Gap of a frustration-free condensate with 4 modes

N bosons with annihilators a, b, c, d have the Hamiltonian H/N, where H = B₁†B₁ + B₂†B₂ + B₃†B₃ + B₄†B₄ + B₅†B₅ and
B₁ = a² − ab
B₂ = ac − ad
B₃ = ac − bc
B₄ = ad − bd
B₅ = c² − cd
Bound the least nonzero level Δ as N → ∞.

All bounds are rounded outwards (lower ones down, upper ones up). The percentage width comes from the printed bounds.

H is a sum of positive terms hᵢⱼ, one for each pair of particles. On monomials in the creation operators it acts by differentiation, and is an integer matrix. It conserves n(c) + n(d). Two particles: H = [[2,−1], [−2,1]] on a²,ab; H = [[2,−1,−1,0], [−1,2,0,−1], [−1,0,1,0], [0,−1,0,1]] on ac,ad,bc,bd; H = [[2,−1], [−2,1]] on c²,cd; and H = 0 on any other pair. So a pair term has norm at most 3.415.

Upper bounds. A condensate φ on which every B vanishes has zero energy. Move one boson to an eigenvector of the weighted sum of ∇B∇Bᵀ/|φ|². That state is an eigenstate of H/N up to an error of order 1/√N, so each nonzero eigenvalue x is at least Δ. For example, by amplitudes a:b:c:d,
0:1:0:0 has [[1,0,0,0], [0,0,0,0], [0,0,1,0], [0,0,0,1]], x(x − 1)³ = 0, so Δ ≤ 1.
0:0:0:1 has [[2,−1,0,0], [−1,1,0,0], [0,0,1,0], [0,0,0,0]], x(x − 1)(x² − 3x + 1) = 0, so Δ ≤ (3 − √5)/2 ≤ 0.38197.
1:1:0:0 has [[1,−1,0,0], [−1,1,0,0], [0,0,1,−1], [0,0,−1,1]]/2, x²(x − 1)² = 0, so Δ ≤ 1.
0:0:1:1 has [[2,−2,0,0], [−2,2,0,0], [0,0,1,−1], [0,0,−1,1]]/2, x²(x − 1)(x − 2) = 0, so Δ ≤ 1.
1:1:1:1 has [[3,−3,0,0], [−3,3,0,0], [0,0,2,−2], [0,0,−2,2]]/4, x²(x − 1)(2x − 3) = 0, so Δ ≤ 1.
2:2:1:1 has [[6,−6,0,0], [−6,6,0,0], [0,0,5,−5], [0,0,−5,5]]/10, x²(x − 1)(5x − 6) = 0, so Δ ≤ 1.

Lower bounds. H² sums products of pair terms that coincide (≥ 0), share one particle (T) or are disjoint (R ≥ 0). If T + tR ≥ κH for n particles and some fixed t, averaging over the n-subsets of N particles gives T + tR(n − 3)/(N − 3) ≥ κH(N − 2)/(n − 2). For large N the left side is at most H², so Δ ≥ κ/(n − 2). For n = 3, κ is the least generalized eigenvalue away from the zero mode. On the classes of connected states on which H acts, leaving out repeated spectra:
a³,a²b,ab²: H = [[6,−2,0], [−6,4,−2], [0,−2,2]], T = [[30,−14,4], [−42,20,−6], [12,−6,2]], κ² − 6κ + 1 = 0, κ = 3 − 2√2
a²c,a²d,abc,abd,b²c,b²d: H = [[6,−2,−2,0,0,0], [−2,6,0,−2,0,0], [−4,0,4,−1,−2,0], [0,−4,−1,4,0,−2], [0,0,−1,0,2,0], [0,0,0,−1,0,2]], T = [[30,−16,−14,5,4,0], [−16,30,5,−14,0,4], [−28,10,16,−4,−6,0], [10,−28,−4,16,0,−6], [4,0,−3,0,2,0], [0,4,0,−3,0,2]], (κ − 1)(2κ² − 9κ + 3)(3κ² − 21κ + 10) = 0, κ = (9 − √57)/4
ac²,acd,ad²,bc²,bcd,bd²: H = [[6,−2,0,−2,0,0], [−4,5,−2,0,−2,0], [0,−1,4,0,0,−2], [−2,0,0,4,−1,0], [0,−2,0,−2,3,0], [0,0,−2,0,0,2]], T = [[30,−15,4,−14,5,0], [−30,24,−10,10,−10,2], [4,−5,10,0,1,−6], [−14,5,0,12,−4,0], [10,−10,2,−8,8,0], [0,1,−6,0,0,4]], (κ − 2)(12κ⁴ − 125κ³ + 359κ² − 274κ − 52) = 0, κ = −0.1561
That proves nothing.
For n = 4, t = 1, κ is the least generalized eigenvalue away from the zero mode. On the classes of connected states on which H acts, leaving out repeated spectra:
a⁴,a³b,a²b²,ab³: H = [[12,−3,0,0], [−12,9,−4,0], [0,−6,6,−3], [0,0,−2,3]], T + R = [[144,−54,12,0], [−216,114,−48,12], [72,−72,48,−18], [0,12,−12,6]], (κ − 6)(κ² − 15κ + 6) = 0, κ = (15 − √201)/2
the 8 states connected to a³c: (6κ³ − 101κ² + 390κ − 248)(49κ⁴ − 1280κ³ + 9168κ² − 19424κ + 11888) = 0, κ = 0.7899
the 9 states connected to a²c²: κ = 0.6412
the 8 states connected to ac³: (κ − 4)(639κ⁶ − 24784κ⁵ + 353376κ⁴ − 2303972κ³ + 6716904κ² − 6570624κ − 319616) = 0, κ = −0.04641
That proves nothing.

Lower bounds on Δ as n grows. Knabe's version uses only the n-particle gap ε and the pair term's norm, and the other columns are κ/(n − 2):
n | largest matrix | gap ε of H ≥ | Knabe (ε − 3.415)/(n − 2) | t = 0 | t = 1 | t = 100 | seconds
3 | 6 | 0.8983 | none | fails (≈ −0.16) | fails (≈ −0.16) | fails (≈ −0.16) | 0.02
4 | 9 | 1.186 | none | fails (≈ −0.049) | fails (≈ −0.023) | 0.0993 | 0.03
5 | 12 | 1.488 | none | 0.00812 | 0.0563 | 0.237 | 0.06
7 | 20 | 2.148 | none | 0.0713 | 0.156 | 0.346 | 0.09
10 | 36 | 3.246 | none | 0.119 | 0.242 | 0.3760 | 0.1
15 | 72 | 5.17 | 0.135 | 0.154 | 0.305 | 0.3802 | 0.3
25 | 182 | 9.011 | 0.243 | 0.171 | 0.342 | 0.38112 | 2

So 0.38112 ≤ Δ ≤ 0.38197, a width of 0.22% of the upper bound. A worst state (uncertified) at n = 25, t = 100 has mean composition 1:3:≈0:96%, against 0:0:0:100% for the best condensate above.